Order of two Bloch levels at Z in a tetragonal lattice with space group P4₂/mnm

A particle in the infinite continuum has H = −∇² + V, with

V = 0.6 C₁ − C₂
C₁ = cos x cos z + cos y cos z
C₂ = sin x sin y cos z

The coordinates are the phases bᵢ·r of the cell's reciprocal basis, so ∇² = ∂x² + ∂y² + 0.75∂z², with energies in units of ħ²b₁²/2m. Reciprocal vectors G = (h, j, l) have integer entries, and |G|² = h² + j² + 0.75l².

At Bloch vector k = (0, 0, 1/2), sector A is even under (x, y, z) → (−y, −x, z) and (y, x, −z), and odd under (x, y, −z). Sector B is even under (y, x, z), and odd under (−y, −x, z) and (x, y, −z). Bound their lowest levels, E_A and E_B, and Δ = E_B − E_A.

Bounds and percentage ranges are rounded outwards (lower limits down, upper ones up), and each term in a sum's upper bound is rounded up. Percentages, and bounds on Δ for this V, come from the printed numbers.

Term by term V ≥ −(0.6×2 + 1×1) = −2.2, and subdividing the cell proves V ≥ v = −1.37.

Sector A has symmetrized waves of kinetic energy 1.1875, 2.1875, 2.6875, …, of which ten are needed.

function | kinetic energy t | mean square
f₁ = sin x sin(z/2) − sin y sin(z/2) | 1.1875 | 1/2
f₂ = sin(x − y) sin(z/2) | 2.1875 | 1/4
f₃ = sin x sin(3z/2) − sin y sin(3z/2) | 2.6875 | 1/2
f₄ = sin(x − y) sin(3z/2) | 3.6875 | 1/4
f₅ = sin 2x sin(z/2) − sin 2y sin(z/2) | 4.1875 | 1/2
f₆ = sin(2x + y) sin(z/2) − sin(x + 2y) sin(z/2) | 5.1875 | 1/2
f₇ = sin(2x − y) sin(z/2) + sin(x − 2y) sin(z/2) | 5.1875 | 1/2
f₈ = sin 2x sin(3z/2) − sin 2y sin(3z/2) | 5.6875 | 1/2
f₉ = sin(2x + y) sin(3z/2) − sin(x + 2y) sin(3z/2) | 6.6875 | 1/2
f₁₀ = sin(2x − y) sin(3z/2) + sin(x − 2y) sin(3z/2) | 6.6875 | 1/2

C₁f₁ = −(1/2) f₂ + (1/2) f₄ − (1/4) f₅ + (1/4) f₈
C₂f₁ = (1/4) f₁ − (1/4) f₃ + (1/8) f₆ − (1/8) f₇ − (1/8) f₉ + (1/8) f₁₀
Vf₁ = −0.25 f₁ − 0.3 f₂ + 0.25 f₃ + 0.3 f₄ − 0.15 f₅ − 0.125 f₆ + 0.125 f₇ + 0.15 f₈ + 0.125 f₉ − 0.125 f₁₀

So f₁ has energy θ = 1.1875 − 0.25 = 0.9375, and squared couplings (after normalization) w₂ = 0.3²/2 = 0.045, w₃ = 0.25² = 0.0625, w₄ = 0.3²/2 = 0.045, w₅ = 0.15² = 0.0225, w₆ = 0.125² = 0.015625, w₇ = 0.125² = 0.015625, w₈ = 0.15² = 0.0225, w₉ = 0.125² = 0.015625 and w₁₀ = 0.125² = 0.015625. W = V − v is nonnegative with mean 1.12 in f₁, so Cauchy–Schwarz gives W ≥ |Wf₁⟩⟨Wf₁|/⟨f₁, Wf₁⟩ (Aronszajn). This rank-one term lifts the lowest level of −∇² + v from −0.1825 to at least E, for any E between that and the next level, 0.8175, at which Σ w/(t + v − E) ≤ 1.12²/(E + 0.1825) − 1.12. At E = 0.63 the left side is 0.045/0.1875 + 0.0625/0.6875 + 0.045/1.6875 + 0.0225/2.1875 + 0.03125/3.1875 + 0.0225/3.6875 + 0.03125/4.6875 ≤ 0.240 + 0.091 + 0.027 + 0.011 + 0.010 + 0.007 + 0.007 = 0.393 and the right is at least 0.423, so E_A ≥ 0.63. V averages 0 in f₂, so f₁ + u f₂ has energy (0.9375 − 0.3 u + 1.09375 u²)/(1 + 0.5 u²), and u = 0.23 gives E_A ≤ 0.91.

Sector B starts at t = 1.1875, 2.1875, 2.6875, …, of which ten are needed.

function | t | mean square
g₁ = sin x sin(z/2) + sin y sin(z/2) | 1.1875 | 1/2
g₂ = sin(x + y) sin(z/2) | 2.1875 | 1/4
g₃ = sin x sin(3z/2) + sin y sin(3z/2) | 2.6875 | 1/2
g₄ = sin(x + y) sin(3z/2) | 3.6875 | 1/4
g₅ = sin 2x sin(z/2) + sin 2y sin(z/2) | 4.1875 | 1/2
g₆ = sin(2x + y) sin(z/2) + sin(x + 2y) sin(z/2) | 5.1875 | 1/2
g₇ = sin(2x − y) sin(z/2) − sin(x − 2y) sin(z/2) | 5.1875 | 1/2
g₈ = sin 2x sin(3z/2) + sin 2y sin(3z/2) | 5.6875 | 1/2
g₉ = sin(2x + y) sin(3z/2) + sin(x + 2y) sin(3z/2) | 6.6875 | 1/2
g₁₀ = sin(2x − y) sin(3z/2) − sin(x − 2y) sin(3z/2) | 6.6875 | 1/2

C₁g₁ = −(1/2) g₂ + (1/2) g₄ − (1/4) g₅ + (1/4) g₈
C₂g₁ = −(1/4) g₁ + (1/4) g₃ + (1/8) g₆ − (1/8) g₇ − (1/8) g₉ + (1/8) g₁₀
Vg₁ = 0.25 g₁ − 0.3 g₂ − 0.25 g₃ + 0.3 g₄ − 0.15 g₅ − 0.125 g₆ + 0.125 g₇ + 0.15 g₈ + 0.125 g₉ − 0.125 g₁₀

Here θ = 1.1875 + 0.25 = 1.4375, and w₂ = 0.3²/2 = 0.045, w₃ = 0.25² = 0.0625, w₄ = 0.3²/2 = 0.045, w₅ = 0.15² = 0.0225, w₆ = 0.125² = 0.015625, w₇ = 0.125² = 0.015625, w₈ = 0.15² = 0.0225, w₉ = 0.125² = 0.015625 and w₁₀ = 0.125² = 0.015625. Now W has mean 1.62, and E = 0.77 lies between −0.1825 and 0.8175. The sum is 0.045/0.0475 + 0.0625/0.5475 + 0.045/1.5475 + 0.0225/2.0475 + 0.03125/3.0475 + 0.0225/3.5475 + 0.03125/4.5475 ≤ 0.948 + 0.115 + 0.030 + 0.011 + 0.011 + 0.007 + 0.007 = 1.129, against 1.62²/0.9525 − 1.62 ≥ 1.135, so E_B ≥ 0.77. V averages 0 in g₂, so g₁ + u g₂ has energy (1.4375 − 0.3 u + 1.09375 u²)/(1 + 0.5 u²), and u = 0.37 gives E_B ≤ 1.39.

So far −0.14 ≤ Δ ≤ 0.76, which leaves the order open. Now let P project on a sector's n functions of least kinetic energy, listed above or not. Ritz's upper bound ignores the rest. Schur's lower bound keeps the couplings to them, but lowers V to −1.37 among them. Aronszajn's lowers W = V + 1.37 ≥ 0 to WP(PWP)⁻¹PW, and also bounds the second level, which Temple's inequality needs.

sector | n | Ritz (upper) | Schur | Aronszajn | Temple | (upper − best lower)/splitting | time
A | 1 | 0.94 | 0.59 | 0.63 | −6.21 | 62% | 5 ms
A | 3 | 0.859 | 0.786 | 0.792 | 0.718 | 13% | 5 ms
A | 7 | 0.824 | 0.807 | 0.807 | 0.773 | 3.4% | 5 ms
A | 18 | 0.81120 | 0.81100 | 0.81101 | 0.80992 | 0.038% | 6 ms
A | 42 | 0.8110331 | 0.8110319 | 0.8110319 | 0.8110197 | 0.00024% | 9 ms
B | 1 | 1.44 | 0.73 | 0.77 | no bound | 134% | 5 ms
B | 3 | 1.354 | 1.279 | 1.283 | 1.150 | 14% | 5 ms
B | 7 | 1.325 | 1.308 | 1.308 | 1.242 | 3.4% | 5 ms
B | 18 | 1.31223 | 1.31208 | 1.31208 | 1.31055 | 0.030% | 6 ms
B | 42 | 1.3121027 | 1.3121001 | 1.3121001 | 1.3120517 | 0.00052% | 9 ms

Hence 0.5010670 ≤ Δ ≤ 0.5010708, and A is lower. Among all the levels at this k (uncertified), E_A is shared by bands 3 and 4 and E_B is shared by bands 9 and 10.

First-order perturbation theory gives Δ = 0.5. Second order gives 0.9375 − 0.045/1 − 0.0625/1.5 − 0.045/2.5 − 0.0225/3 − 0.03125/4 − 0.0225/4.5 − 0.03125/5.5 ≈ 0.80684 for A, which is provably too low, by about 0.84% of |Δ|. For B it gives 1.4375 − 0.045/1 − 0.0625/1.5 − 0.045/2.5 − 0.0225/3 − 0.03125/4 − 0.0225/4.5 − 0.03125/5.5 ≈ 1.30684, which is provably too low, by 1.0% to 1.1% of |Δ|.

By Hellmann–Feynman, ⟨C⟩ is a level's slope in that term's amplitude. The means in the converged states are uncertified, and the last column is proved.

term | mean in f₁ | in state A | in g₁ | in state B | Δ without the term
C₁ | 0 | −0.25 | 0 | −0.22 | [0.491, 0.492]
C₂ | 1/4 | 0.34 | −1/4 | −0.14 | [−0.000001, 0.000001]